Two qubits with XY exchange, and two modes with bond and anisotropic coupling

With Pauli matrices X, Y, Z and untruncated oscillators a and b, in units of a's quantum,
H = 0.5(Z₁ + Z₂) + 0.5(X₁X₂ + Y₁Y₂) + a†a + 2b†b + 0.15(X₁X₂ + Y₁Y₂)(a + a†) + [(0.6(X₁ − X₂) − 0.3i(Y₁ − Y₂))b† + h.c.].
Bound the ground energy E from below, by sums of squares and by constraints on the ground state's moments.

Bounds are rounded outwards (lower ones down, upper ones up). Gaps and percentages come from the printed numbers, unless stated otherwise.

H is real and commutes with Z₁Z₂(−1)^(b†b) and the relabelling (2 → 1, 1 → 2, b → −b). A Ritz state with up to 8 quanta gives E ≤ −1.7623842, which is S ≈ 0.762 below the uncoupled level at −1.000. Dropping the squares A†A with A = 0.15(X₁X₂ + Y₁Y₂) + a and 2A†A with A = 0.3(X₁ − X₂) − 0.15i(Y₁ − Y₂) + b leaves −0.495 + 0.32(Z₁ + Z₂) + 0.86X₁X₂ + 0.59Y₁Y₂ + 0.045Z₁Z₂, so E ≥ −1.9900, a gap of 0.30 S.

Any other squares A†A may be dropped too, if what remains acts on the qubits alone. Letting A combine a, a†, b, b† and qubit operators of the same symmetry gives −1.8251, closing 72% of that gap. Further terms in A, the best pair first, with the runners-up in brackets:
Z₁Z₂b and Z₁Z₂b†: −1.7768, 94% closed (in their place, the pair with Y₁Y₂b would reach about −1.7908 and that with X₁X₂b −1.8166).

Pruned and rounded, such a certificate is H = R + Σ Qᵢⱼvᵢ†vⱼ, with Q positive semidefinite and given by its lower triangle:
v = (X₁X₂, Y₁Y₂, a),
Q = [0.024; 0.023, 0.024; 0.15, 0.15, 1].
v = (X₁ − X₂, i(Y₁ − Y₂), i(Y₁Z₂ − Z₁Y₂), b, b†),
Q = [0.201; −0.081, 0.047; −0.063, 0.007, 0.047; 0.538, −0.297, −0.059, 1.921; 0.062, 0.003, −0.059, 0, 0.079].
Expanding reproduces H's terms with oscillators, here up to adjoints and relabelling:
X₁b: 0.538 + 0.062 = 0.6
iY₁b: 0.297 + 0.003 = 0.3
X₁X₂a: 0.15
Y₁Y₂a: 0.15
a†a: 1
b†b: 1.921 + 0.079 = 2
iY₁Z₂b: 0.059 − 0.059 = 0
What remains is R = −0.717 + 0.324(Z₁ + Z₂) + 0.996X₁X₂ + 0.342Y₁Y₂ − 0.206Z₁Z₂, whose lowest eigenvalue gives E ≥ −1.849. This short version closes 62% of the first gap.

Allowing every A that is linear in the oscillators is the same as minimizing ⟨H⟩ over moments of degree 2 with all ⟨A†A⟩ ≥ 0, and gives −1.7656. An eigenstate also has ⟨[H, O]⟩ = 0, which that optimum violates. Of the most violated cases, these four gain most, with shares from unrounded bounds:
[H, X₁b] = −0.6 − 0.3Z₁ + 0.6X₁X₂ − 0.3iX₁Y₂ − 2X₁b + iY₁b − iZ₁Y₂b + 0.6(Z₁b² − Z₁b†b) − 0.3i(Z₁Y₂ab + Z₁Y₂a†b) has the mean 0.023. Imposed alone, it closes 6.0% of what is left.
[H, X₁Z₂b] = −0.6Z₂ − 0.3(X₁X₂ + Z₁Z₂) + 0.6iX₁Y₂ − iY₂b − 2X₁Z₂b + iY₁Z₂b − 0.3i(Y₂ab + Y₂a†b) + 0.6(X₁X₂b² − X₁X₂b†b + Z₁Z₂b² − Z₁Z₂b†b) + 1.2i(X₁Y₂b² + X₁Y₂b†b) has the mean −0.013. Imposed alone, it closes 1.6% of what is left.
[H, iY₁Z₂b] = −0.3Z₂ − 0.3iY₁X₂ − 0.6(Y₁Y₂ + Z₁Z₂) − X₂b + X₁Z₂b − 2iY₁Z₂b − 0.3(X₂ab + X₂a†b) + 0.6i(Y₁X₂b² − Y₁X₂b†b) − 1.2(Y₁Y₂b² + Y₁Y₂b†b + Z₁Z₂b² + Z₁Z₂b†b) has the mean 0.023. Imposed alone, it closes 1.5% of what is left.
[H, iY₁b] = −0.3 − 0.6Z₁ + 0.6iY₁X₂ + 0.3Y₁Y₂ + X₁b − 2iY₁b − Z₁X₂b − 1.2(Z₁b² + Z₁b†b) − 0.3(Z₁X₂ab + Z₁X₂a†b) has the mean −0.012. Imposed alone, it closes under 1% of what is left.
A ground state has ⟨O†[H, O]⟩ ≥ 0 as well, since O cannot lower its energy. The cases that limit the fourth moments are
O = a²: ⟨0.3(X₁X₂a†²a + Y₁Y₂a†²a) + 2a†²a²⟩ ≤ 0.
O = ab: ⟨0.6(X₁a†b†a − X₂a†b†a) − 0.3i(Y₁a†b†a − Y₂a†b†a) + 0.15(X₁X₂a†b†b + Y₁Y₂a†b†b) + 3a†b†ab⟩ ≤ 0.
O = b²: ⟨1.2(X₁b†²b − X₂b†²b) − 0.6i(Y₁b†²b − Y₂b†²b) + 4b†²b²⟩ ≤ 0.

In the table O runs over the products whose commutator fits the degree, and ⟨Oᵢ†[H, Oⱼ]⟩ is a positive matrix.
constraints | moments | lower bound | gap/S | time
degree 2: squares | 44 | −1.7656 | 0.0042 | 10 ms
and [H, O] | 44 | −1.7650 | 0.0034 | 20 ms
and O†[H, O] | 44 | −1.7650 | 0.0034 | 30 ms
degree 4: squares alone | 189 | −1.7656 | 0.0042 | 0.1 s
and O†[H, O] for O = a², ab, b² | 189 | −1.762398 | 1.8e-5 | 0.1 s
and [H, O] | 189 | −1.762395 | 1.4e-5 | 0.2 s
and O†[H, O] | 189 | −1.7623884* | 5.5e-6 | 0.4 s
*Proved, but the solver was too inaccurate to tell whether these constraints give more.
Squares of degree 4 alone gain nothing, as their quartic terms cannot cancel. The solver's residuals are bounded with the ground state's ‖aᵏψ‖ ≤ 0.3ᵏ and ‖bᵏψ‖ ≤ 0.9ᵏ, which follow from taking those powers for O. Maximizing ⟨H⟩ under the last row's constraints gives E ≤ −1.7623810 with no trial state.

With ⟨H⟩ held below the Ritz bound, the sixth row encloses these moments of the equal mixture of ground states:
moment | first row's optimum (uncertified) | proved
⟨Z₁⟩ | −0.168 | [−0.1697, −0.1696]
⟨X₁X₂⟩ | −0.909 | [−0.9069, −0.9068]
⟨Y₁Y₂⟩ | −0.690 | [−0.6910, −0.6909]
⟨X₁b⟩ | −0.432 | [−0.4233, −0.4232]
⟨iY₁b⟩ | −0.154 | [−0.1559, −0.1558]
⟨X₁X₂a⟩ | −0.223 | [−0.2229, −0.2228]
⟨Y₁Y₂a⟩ | −0.182 | [−0.1819, −0.1817]
⟨a²⟩ | 0.061 | [0.0607, 0.0608]
⟨a†a⟩ | 0.058 | [0.0582, 0.0583]